Using the spin of an open shell in a 2-RDM bound: 7 electrons in 6 orbitals of the radical cation of morpholine with its N–H15 bond stretched to 1.75 Å

C₄H₉NO⁺, the radical cation of morpholine (SMILES C1COCCN1, with its heavy atoms numbered from the left), with its N–H15 bond stretched from 1.01 to 1.75 Å. Bond lengths in Å: C1–N 1.41. We keep 7 electrons in 6 atom-centred combinations of ROHF/6-31G orbitals of the doublet, and freeze the other 40. They are 1 = sp(C1→N), 2 = sp(N→C1), 3 = sp(N→H15), 4 = s(H15), 5 = p(O), 6 = p(N).

H = Σ h_pq E_pq + ½ Σ (pq|rs)(E_pq E_rs − δ_qr E_ps), where E_pq = a_p†a_q + b_p†b_q, and a and b annihilate up and down electrons. Our bounds are for this finite model, defined by these rounded integrals, with h_pq = h_qp, (pq|rs) = (qp|rs) = (rs|pq) and all others zero. Repulsion integrals under 4 were replaced by their mean field. All energies are in millihartree.
h11 = −2611, h22 = −3606, h33 = −3516, h44 = −2130, h55 = −2395, h66 = −3114, h12 = −523, h13 = −143, h14 = −23, h15 = 12, h16 = −8, h23 = −187, h24 = −17, h25 = −6, h26 = 2, h34 = −118, h36 = 11, h45 = −4, h46 = −2, h56 = −27
(11|11) = 775, (11|22) = 523, (11|33) = 377, (11|44) = 217, (11|55) = 218, (11|66) = 380, (22|22) = 957, (22|33) = 679, (22|44) = 287, (22|55) = 202, (22|66) = 645, (33|33) = 840, (33|44) = 367, (33|55) = 178, (33|66) = 600, (44|44) = 660, (44|55) = 136, (44|66) = 275, (55|55) = 757, (55|66) = 203, (66|66) = 598
(12|12) = 15, (13|13) = 8, (23|23) = 58, (24|24) = 4, (26|26) = 61, (34|34) = 8, (36|36) = 70
(11|12) = 24, (11|13) = −35, (11|14) = −13, (11|15) = 4, (11|16) = 11, (11|23) = 32, (11|24) = 10, (11|34) = −6, (11|36) = 10, (22|12) = 15, (22|13) = 4, (22|14) = −4, (22|23) = 42, (22|24) = 22, (22|25) = −4, (22|34) = −25, (22|36) = 6, (22|46) = −7, (22|56) = −4, (33|12) = −11, (33|13) = 29, (33|16) = −7, (33|23) = 20, (33|26) = 16, (33|34) = −12, (33|56) = −4, (44|13) = 13, (44|24) = −6, (44|26) = 6, (44|34) = −4, (55|13) = −5, (55|16) = 5, (55|26) = 8, (55|36) = 10, (55|46) = 4, (66|13) = 13, (66|16) = −7, (66|23) = 13, (66|24) = 10, (66|26) = −11, (66|34) = −12, (66|36) = −18, (66|46) = −7, (66|56) = −4
(12|23) = 6, (13|23) = −6, (16|36) = 6, (23|24) = −4, (23|34) = −5, (23|36) = 8, (26|36) = 30, (26|46) = 4

How cheaply can we narrow the window on the energy E of the lowest doublet, and how much comes from its spin alone? The variational 2-RDM (two-electron reduced density matrix) lower bound, or bootstrap, is a semidefinite program. Its unknowns are the one- and two-body moments (expectation values), and it minimizes ⟨H⟩ under conditions that the true state meets. The moments that it finds, the minimizer, need not be those of any state. They can be taken real, and averaged over spin rotations. For an open shell, averaging over rotations makes the program smaller but the bound weaker. We start with the sum rules ⟨N⟩ = 7, ⟨E_pq N⟩ = 7⟨E_pq⟩ and ⟨S²⟩ = ¾, and with ⟨O†O⟩ ≥ 0 for every O that removes two electrons (the P condition), adds two (Q) or moves one (G). Our plan from the start is to take the state with Sz = S in place of the average over rotations. In the first step we compare that with some cheap conditions, and then we set a target for the gap. At each later step we try further conditions, going on to larger ones, up to a limit, if none gains much. We shortlist them by their results, and from that list keep the cheapest that meets the target, or else the cheapest that gains at least half as much as the best.

For orbital 1, say, α1 = a1†a1, β1 = b1†b1, n1 = E11, m1 = 2 − n1, q1 = n1 − 1, S1 is its spin, and s1 projects on single occupation. A configuration lists the number of electrons in each orbital. The upper bound comes from a trial state, here the lowest doublet eigenvector, at −14098.315. Its main configurations, with their weights rounded down, are 111121 29.7%, 021121 20.3%, 112021 19.0%, 022021 10.5%, 201121 5.6%, 202021 4.4%. Numbers are computed in floating point unless they are called proved. Proved bounds are rounded outwards. Unproved energies and gains can be off by 1 in their last digit, as we round them so that they add up. Working uses the printed numbers, an expectation value given without working uses the unrounded moments, and a 0 may be a small number rounded.

Step 1. P, Q and G give −14105.195, which leaves a gap of 6.880. We show a few of the moments, rounded, in units of 10⁻⁴. We mostly pick ones that differ a lot from the trial state's, or that a test below depends on.
moment | meaning | trial state | minimizer
s4 | s(H15) singly occupied | 6121 | 6219
S1·S6 | spin correlation of sp(C1→N) and p(N) | −252 | −500
S2·S6 | spin correlation of sp(N→C1) and p(N) | 262 | 463
S3·S4 | spin correlation of sp(N→H15) and s(H15) | −4130 | −4240
S3·S6 | spin correlation of sp(N→H15) and p(N) | 641 | 830
E32 | an electron from sp(N→C1) to sp(N→H15) | 649 | 647
E32² | a pair from sp(N→C1) to sp(N→H15) | −98 | −193
Against the trial state, the minimizer changes the terms of H that move no electrons by −8.91. Among the others, it saves most on moving an electron from sp(N→C1) to sp(N→H15) (−0.85), then a pair from sp(N→C1) to sp(N→H15) (−0.55).

In this step we search separately for inequalities that involve the total spin, and reserve up to two numbered tests for them, even if other kinds of test promise more. To find the other numbered tests, we scan thousands of simple inequalities and equations at the minimizer, and pick a few that it breaks, favouring short ones with a large estimated gain. For contrast, we sometimes add one that it meets.

(1) While p(N) holds one electron, the other orbitals have spin 0 or 1, to make ½ in all. Then S6·S = ½(S² + S6² − (S − S6)²) is ¾ or −¼. So S6·S ≤ ¾ s6.
⟨S6·S⟩ = ⟨¾ s6 + S1·S6 + S2·S6 + S3·S6 + S4·S6 + S5·S6⟩ = ¾(9703) + (−500) + 463 + 830 + (−818) + (−2) ≈ 7250
⟨¾ s6 − S6·S⟩ = ¾(9703) − 7250 = 27.25, so it holds. The trial state gives 142.

Erdahl's T2 condition is ⟨O†O + OO†⟩ ≥ 0 for any sum O of products of a creator followed by two annihilators. The three-body terms cancel.
(2) This tests the amplitude for moving an electron from sp(N→C1) to sp(N→H15) with the T2 operators u = E63a4, v = E64a3 and w = E64a2, writing (u,v) for ⟨u†v + vu†⟩.
(u,u) = ⟨½ + ½ q3q4 − ½ q3q6 − ½ q4q6 − 2 S3·S6⟩ = 5000 + ½(−3730) − ½(−78) − ½(−7) − 2(830) = 1517.5
(v,v) = ⟨½ + ½ q3q4 − ½ q3q6 − ½ q4q6 − 2 S4·S6⟩ = 5000 + ½(−3730) − ½(−78) − ½(−7) − 2(−818) = 4813.5
(w,w) = ⟨½ + ½ q2q4 − ½ q2q6 − ½ q4q6 − 2 S4·S6⟩ = 5000 + ½(−422) − ½(−35) − ½(−7) − 2(−818) = 6446
(u,v) = ⟨−¼ − ¼ q3q4 + ¼ q3q6 + ¼ q4q6 − S3·S4 + S3·S6 + S4·S6⟩ = −2500 − ¼(−3730) + ¼(−78) + ¼(−7) − (−4240) + 830 + (−818) ≈ 2663
(u,w) = ⟨½ E42E34 − ½ E62E36⟩ = ½(−2614) − ½(−321) = −1146.5
(v,w) = ⟨½ E32q4 − ½ E32q6⟩ = ½(420) − ½(35) = 192.5
For O = 6u − 3v + w, (O,O) = 36(1517.5) + 9(4813.5) + 6446 − 36(2663) + 12(−1146.5) − 6(192.5) = −6383.5, which is impossible. The trial state gives 14354.

(3) W = 5 S3·S4 − 3 S3·S6 vanishes unless sp(N→H15) has an unpaired electron. If only orbital 4 has one too, W ≥ −15/4, and if only 6 has, W ≥ −¾. If both have, W is ½ in the quartet and −4 or 3 in the doublets. So W ≥ −4 s3.
⟨4 s3 + 5 S3·S4 − 3 S3·S6⟩ = 4(5818) + 5(−4240) − 3(830) = −418, which is impossible. The trial state gives 483.

T1 is like T2, but for products of three annihilators. Three sets in braces give the orbitals for each of O's three factors. Doublet or quartet limits O to that spin. We can ask that a few orbitals have a positive reduced density matrix, with only the electron numbers and spins that the other orbitals can complete. Its higher moments are new unknowns, shared with any other condition on those orbitals.
A condition's cost is its number of Lagrange multipliers: one for an equation or inequality, and r(r + 1)/2 for each spin block with r rows, which makes 2034 for P, Q and G. Its least eigenvalue is that of its matrix at the current minimizer, in the moments' units, with a row for each distinct product of operators. Its gain is the rise in the bound when we add it and solve again. A density matrix has a row for each allowed state. Higher moments are chosen to make the least eigenvalue as large as possible, even where kept conditions share them.
Instead of averaging over rotations, we can take the member |ψ⟩ of the multiplet with Sz = S. Its up and down moments are then separate unknowns, the sum rules say that N↑ − 4, N↓ − 3 and S₊ = Σ a_p†b_p annihilate it, and each block has one change in Sz instead of one spin.
To search for good orbitals for a type of condition, we estimate the gains of many choices, solve with up to three of the most promising, and list the best. Other candidates may just take the orbitals of a numbered test. In all we solve with 8 conditions, and list 7.
condition | cost | least eigenvalue | gain
T2 on {6}†{4}{2,3} | 13 | −65 | 0.191
density matrix of {3,4,6} | 104 | −15 | 1.066
(3) for every choice of orbitals | 120 | – | 0.234
quartet T1 | 210 | −25 | 0.731
T1 on {2,4}{1,3,4}{1,3,4,6} | 396 | −158 | 3.174
quartet T2 on {1,2,3,6}†{1,3,4,6}{2,3,4,6} | 820 | −65 | 2.454
P, Q and G for Sz = S | 5772 | – | 4.797
Taking Sz = S gains most in this table, but we put a low cap on the others' cost. Adding all of T1 instead would gain 5.739 at a cost of 2695. As planned, we take Sz = S from now on, and the gap falls to 2.083. We set a target of 0.2.

Step 2.
moment | meaning | trial state | minimizer
α1 − β1 | spin density of sp(C1→N) | −290 | −325
α6 − β6 | spin density of p(N) | 9532 | 9492
S1·S4 | spin correlation of sp(C1→N) and s(H15) | 48 | 77
S1·S6 | spin correlation of sp(C1→N) and p(N) | −252 | −291
E32² | a pair from sp(N→C1) to sp(N→H15) | −98 | −153

The negative eigenvalues of the whole T1 matrix, over spin orbitals, add up to −553 in those units, with most weight on products of the orbitals 126 (8%), 123 (7%), 346 (5%) and 136 (5%). Those of T2 add up to −2735, led by 4†12 (3%), 6†12 (3%), 2†12 (3%) and 1†12 (2%).

(4) In a doublet, the spins of sp(C1→N) and sp(N→C1) are correlated equally along every axis, since 3 S1z S2z − S1·S2 has spin 2, which can't couple ½ to ½.
⟨3 S1z S2z − S1·S2⟩ = ⟨½ α1α2 − ½ β1α2 − ½ α1β2 + a1†b2†b1a2 + ½ β1β2⟩ = ½(53) − ½(2824) − ½(2471) + 2594 + ½(42) = −6, which is impossible.

T2′ extends T2 by letting each of its two squares add its own single annihilators, on any of the same orbitals, to O. Braces limit O to some orbitals. Spin-resolved P, Q and G count only the part of O|ψ⟩ whose spin equals its Sz = M ≥ 0. With O′ = [S₊, O] and O″ = [S₊, O′], its squared norm is ⟨O†O⟩ − ⟨O′†O′⟩/(2M + 2) + ⟨O″†O″⟩/(2(2M + 2)(2M + 3)). The quadrupole sum rules say that all two-body operators of spin 2 have zero expectation in a doublet. The Brillouin conditions are ⟨[H, E_pq]⟩ = 0, which holds in any eigenstate.
We solve with 13 conditions, and list 9.
condition | cost | least eigenvalue | gain
Brillouin conditions | 15 | – | 0.000
T2 on {1,2} | 116 | 49 | 0.000
quadrupole sum rules | 120 | – | 0.298
T2′ on {1,2} | 216 | 28 | 0.000
T1 on {1,2,3,4} | 620 | −15 | 0.462
T2′ on {2,5,6}†{3,4}{3,4} | 662 | −7.2 | 0.019
spin-resolved Q | 786 | −13 | 0.081
spin-resolved P | 786 | −12 | 0.088
spin-resolved G | 3294 | −34 | 0.606
Nothing comes from the Brillouin conditions, since P, Q and G are the same in any orbitals, so that no rotation of the minimizer can lower its energy. We keep T1 on {1,2,3,4}, and the gap falls to 1.621.

Step 3.
moment | meaning | trial state | minimizer
α5 − β5 | spin density of p(O) | 154 | 179
α6 − β6 | spin density of p(N) | 9532 | 9495
S1·S4 | spin correlation of sp(C1→N) and s(H15) | 48 | 64
S1·S6 | spin correlation of sp(C1→N) and p(N) | −252 | −275
E63 | an electron from sp(N→H15) to p(N) | −640 | −714

The negative eigenvalues of T1 add up to −416, led by 126 (9%), 236 (6%), 136 (6%) and 246 (6%). Those of T2 add up to −1996, led by 2†12 (3%), 1†12 (3%), 6†12 (3%) and 4†12 (2%).

(5) In a doublet, the spins of sp(N→C1) and p(N) are correlated equally along every axis, since S2·S6 − 3 S2z S6z has spin 2, which can't couple ½ to ½.
⟨S2·S6 − 3 S2z S6z⟩ = ⟨−½ α2α6 + ½ β2α6 + ½ α2β6 − a2†b6†b2a6 − ½ β2β6⟩ = −½(6130) + ½(5735) + ½(153) − (−183) − ½(155) = −15.5, which is impossible.

A triangle inequality says that the probabilities of an occupation pattern on three spin orbitals and of its opposite have a nonnegative sum.
We solve with 12 conditions, and list 9.
condition | cost | least eigenvalue | gain
T2 on {1,2} | 116 | 46 | 0.000
quadrupole sum rules | 120 | – | 0.212
T2′ on {1,2} | 216 | 28 | 0.000
T2′ on {6}†{1,2}{2,3,6} | 630 | −6.5 | 0.084
T1 on {6}{1,3,4}{1,2,3,4,6} | 642 | −13 | 0.214
spin-resolved P | 786 | −7.0 | 0.078
spin-resolved Q | 786 | −6.5 | 0.049
all triangle inequalities | 880 | 6.7 | 0.000
spin-resolved G | 3294 | −25 | 0.440
We keep spin-resolved G, and the gap falls to 1.181.

Step 4. The unit is now 10⁻⁵.
moment | meaning | trial state | minimizer
s6 | p(N) singly occupied | 97208 | 96922
α5 − β5 | spin density of p(O) | 1543 | 1709
α6 − β6 | spin density of p(N) | 95321 | 94972
S1·S4 | spin correlation of sp(C1→N) and s(H15) | 484 | 675
E63 | an electron from sp(N→H15) to p(N) | −6403 | −6902
Against the trial state, the minimizer changes the terms of H that move no electrons by −1.14. Among the others, it saves most on moving an electron from sp(N→H15) to p(N) (−0.32), then an electron from p(O) to p(N) (−0.23), then a pair from sp(N→C1) to sp(N→H15) (−0.18).

The negative eigenvalues of T1 add up to −2586, led by 126 (7%), 123 (6%), 346 (6%) and 136 (6%). Those of T2 add up to −11678, led by 4†12 (3%), 1†12 (3%), 2†12 (3%) and 6†12 (3%).

(6) In a doublet, the spins of sp(C1→N) and sp(N→C1) are correlated equally along every axis, since S1·S2 − 3 S1z S2z has spin 2, which can't couple ½ to ½.
⟨S1·S2 − 3 S1z S2z⟩ = ⟨−½ α1α2 + ½ β1α2 + ½ α1β2 − a1†b2†b1a2 − ½ β1β2⟩ = −½(633) + ½(27961) + ½(24738) − 25846 − ½(392) = −9, which is impossible.

We solve with 21 conditions, and list 12. From a long list like this one we also drop some at random, but never the best of all.
condition | cost | least eigenvalue | gain
T2 on {1,2} | 116 | 440 | 0.000
quadrupole sum rules | 120 | – | 0.111
density matrix of {1,2,4} | 218 | – | 0.034
T1 on {4}{1,3,6}{2,3,4,6} | 594 | −61 | 0.083
T1 on {1,3,4,6} | 620 | −51 | 0.067
T1 on {6}{1,3,4}{1,2,3,4,6} | 642 | −63 | 0.084
spin-resolved Q | 786 | −15 | 0.026
spin-resolved P | 786 | −20 | 0.032
T2 on {1,2,3} | 1422 | 23 | 0.000
T2 on {2,3,4,6}†{1}{2,3,4} | 1488 | −44 | 0.020
T1 on {1,2,3,4,6} | 2660 | −131 | 0.577
T2′ on {1,2,3,4,6}†{1,2}{1,4} | 3900 | −40 | 0.042
We keep T1 on {1,2,3,4,6}, and the gap falls to 0.604.

Step 5. The unit is now 10⁻⁴.
moment | meaning | trial state | minimizer
m5 | holes in p(O) | 164 | 184
α5 − β5 | spin density of p(O) | 154 | 171
α6 − β6 | spin density of p(N) | 9532 | 9510
S1·S4 | spin correlation of sp(C1→N) and s(H15) | 48 | 60
E65 | an electron from p(O) to p(N) | 1236 | 1275

The negative eigenvalues of T1 add up to −102, led by 123 (7%), 236 (7%), 136 (6%) and 125 (6%).

(7) In a doublet, the spins of sp(N→C1) and s(H15) are correlated equally along every axis, since S2·S4 − 3 S2z S4z has spin 2, which can't couple ½ to ½.
⟨S2·S4 − 3 S2z S4z⟩ = ⟨−½ α2α4 + ½ β2α4 + ½ α2β4 − a2†b4†b2a4 − ½ β2β4⟩ = −½(1845) + ½(1932) + ½(2565) − 225 − ½(2212) = −5, which is impossible.

condition | cost | least eigenvalue | gain
quadrupole sum rules | 120 | – | 0.058
spin-resolved Q | 786 | −1.3 | 0.015
spin-resolved P | 786 | −1.2 | 0.018
all triangle inequalities | 880 | 6.5 | 0.000
T1 on {1,2}{1,4,5,6}{1,2,3,4,6} | 4054 | −6.5 | 0.197
We keep T1 on {1,2}{1,4,5,6}{1,2,3,4,6}, and the gap falls to 0.407.

Step 6.
moment | meaning | trial state | minimizer
m5 | holes in p(O) | 164 | 177
q6 | excess electrons in p(N) | 48 | 56
α5 − β5 | spin density of p(O) | 154 | 166
α6 − β6 | spin density of p(N) | 9532 | 9518
E65 | an electron from p(O) to p(N) | 1236 | 1264

The negative eigenvalues of T1 add up to −25, led by 445 (9%), 346 (8%), 366 (7%) and 126 (6%). Those of T2 add up to −179, led by 4†34 (4%), 3†34 (4%), 4†36 (4%) and 3†45 (3%).

(8) In a doublet, the spins of sp(C1→N) and sp(N→H15) are correlated equally along every axis, since S1·S3 − 3 S1z S3z has spin 2, which can't couple ½ to ½.
⟨S1·S3 − 3 S1z S3z⟩ = ⟨−½ α1α3 + ½ β1α3 + ½ α1β3 − a1†b3†b1a3 − ½ β1β3⟩ = −½(2636) + ½(2935) + ½(2364) − 125 − ½(2425) = −6, which is impossible.

We solve with 12 conditions, and list 10.
condition | cost | least eigenvalue | gain
quadrupole sum rules | 120 | – | 0.037
T2′ on {1,2} | 216 | 27 | 0.000
spin-resolved P | 786 | −0.12 | 0.001
spin-resolved Q | 786 | −0.74 | 0.009
density matrices of {1,2,3}, {1,2,4}, {1,2,5} and {1,2,6} | 872 | – | 0.002
T2 on {1,2,3,4,5}†{3,4}{1,3,4,5} | 7960 | −1.1 | 0.015
all of T1 | 8610 | −3.2 | 0.109
T2′ on {2,3,4,6} | 9912 | −1.7 | 0.028
T2′ on {1,2,3,4}†{1,3,4,6}{1,2,3,4,6} | 23102 | −3.2 | 0.062
T2′ on {1,2,3,4,6}†{1,3,4,6}{1,2,3,4,5,6} | 63776 | −9.3 | 0.363
The last addition has cut the gain of spin-resolved P from 0.018 to 0.001. We keep T2′ on {1,2,3,4,6}†{1,3,4,6}{1,2,3,4,5,6}, and the gap falls to 0.044.

That meets the target. All three spin-resolved conditions and the quadrupole sum rules, in place of our additions, would leave 1.319. Leaving out each addition in turn would lose 0.000, 0.002, 0.001, 0.001 and 0.363. So T1 on {1,2}{1,4,5,6}{1,2,3,4,6}, the costliest that the target can spare, could now be dropped, which would save 4054 and leave a gap of 0.045. For comparison, P, Q and G for Sz = S would leave 0.315 with all of T1 at a cost of 8610, or 0.020 with all of T2′ at a cost of 109632.

For the conditions that we kept, the Lagrange multipliers write H as a constant plus terms with nonnegative expectation values (a sum-of-squares certificate, too long to print). Rounding them and the trial state, checking in exact arithmetic and rounding the result outwards proves −14098.360 ≤ E ≤ −14098.315.
Evaluating the certificate in the trial state shows where the remaining gap is, rounded so as to add up: 0.001 in Q, 0.015 in spin-resolved G, 0.001 in T1 on {1,2,3,4,6}, 0.001 in T1 on {1,2}{1,4,5,6}{1,2,3,4,6} and 0.026 in T2′ on {1,2,3,4,6}†{1,3,4,6}{1,2,3,4,5,6}. The other conditions have under 0.001 each.